Three proposed lower bounds for three attracting masses, 3, 7 and 9

In the 3D continuum (ħ = 1), three particles with masses 3, 7 and 9 have
H = p₁²/6 + p₂²/14 + p₃²/18 − 3/r₁₂ − 3/r₁₃ − 5/r₂₃.
E is the bottom of the spectrum at zero total momentum.
Test these claims.
(a) With reduced masses 2.1, 9/4 and 63/16, no pair can lie below its own ground state, so E ≥ −9.45 − 81/8 − 1575/32.
(b) The local energy of exp(−6.3r₁₂ − 27r₁₃/4 − 315r₂₃/16) is −68.79375 − 14.175·cos θ₁ − (567/32)·cos θ₂ − (945/64)·cos θ₃, with θᵢ the angle at i. A triangle's cosines sum to at most 3/2, at 60°, so E ≥ −68.79375 − (14.175 + 567/32 + 945/64)/2.
(c) E is concave in the inverse masses and couplings, so they may be replaced by their means, 37/189 and 11/3. Hall and Post's bound then gives E ≥ −(9/8)·(11/3)²/(37/189).

Final and intermediate bounds are rounded outwards (lower ones down, upper ones up) unless marked otherwise, with their coefficients rounded in the safe direction. The gap comes from the printed bounds.

1. A trial state. Any state's mean energy bounds E from above. Put r₁₂ = x + y, r₁₃ = x + z, r₂₃ = y + z, with volume r₁₂r₁₃r₂₃ dx dy dz. For the weight exp(−αx − βy − γz), let Π = αβγ. In units of 1/Π³, the overlap (the integral of 1) is 2(α + β + γ)(αβ + αγ + βγ) − 4Π, and the integral of 1/r₁₂ is 2α²β² + (α + β + γ)Π. By parts, ψ = e^(−F) has ⟨p²⟩ = ⟨∇²F⟩/2. Take ψ = exp(−r₁₂/2 − r₁₃/2 − 3r₂₃/2).
ψ² has (α, β, γ) = (2, 4, 4), Π = 32 and overlap 2·10·32 − 4·32 = 512. 1/r₁₂ gives 2·8² + 320 = 448, 1/r₁₃ gives 2·8² + 320 = 448 and 1/r₂₃ gives 2·16² + 320 = 832.
Then p₁² gives (1/2)·448 + (1/2)·448 = 448, p₂² gives (1/2)·448 + (3/2)·832 = 1472 and p₃² gives (1/2)·448 + (3/2)·832 = 1472. The kinetic energy is (1/6)·448 + (1/14)·1472 + (1/18)·1472 = 16480/63 and the net attraction is 3·448 + 3·448 + 5·832 = 6848.
Multiplying the exponents by λ gives ⟨H⟩ ≤ 0.5110λ² − 13.37λ. At λ ≈ 13.08, E ≤ −13.37²/(4·0.5110) ≤ −87.4.

2. A bound that holds. Each of these momenta is conjugate to its pair's separation, and is squared using p₁ + p₂ + p₃ = 0:
k₁₂ = 0.8p₁ − p₂/5, k₁₂² = 0.8p₁² + p₂²/5 − 0.16p₃²
k₁₃ = 0.8p₁ − p₃/5, k₁₃² = 0.8p₁² − 0.16p₂² + p₃²/5
k₂₃ = 0.56p₂ − 0.44p₃, k₂₃² = −0.2464p₁² + 0.56p₂² + 0.44p₃²
The kinetic energy is at least 0.124k₁₂² + 0.119k₁₃² + 0.117k₂₃², term by term:
p₁²: 0.8·0.124 + 0.8·0.119 − 0.2464·0.117 ≤ 1/6
p₂²: 0.2·0.124 − 0.16·0.119 + 0.56·0.117 ≤ 1/14
p₃²: −0.16·0.124 + 0.2·0.119 + 0.44·0.117 ≤ 1/18
As ak² − g/r ≥ −g²/(4a), E ≥ −(9/0.124 + 9/0.119 + 25/0.117)/4 ≥ −90.5.

3. The claims.
(a) comes to −68.8 (rounded down), and is false: the trial state lies at least 18.6 below it. At zero total momentum the pairs' kinetic energies add up to the total only with the weights (mᵢ + mⱼ)/19, which are 10/19, 12/19 and 16/19.
(b) comes to −92.1 (rounded up). That's true, as E ≥ −90.5, but the argument fails. With unequal weights the equilateral triangle isn't the worst: the cosine terms reach ((567/32)·(945/64)/14.175 + (567/32)·14.175/(945/64) + (945/64)·14.175/(567/32))/2 ≈ 23.64, not 23.33.
(c) comes to −77.3 (rounded down), and is false: the trial state lies at least 10.1 below it. Concavity runs the other way: the symmetric system is the mean of the six relabellings of this one, so its energy is at least E.

Result: −90.5 ≤ E ≤ −87.4. The gap is 3.5% of the trial state's total binding, 87.4.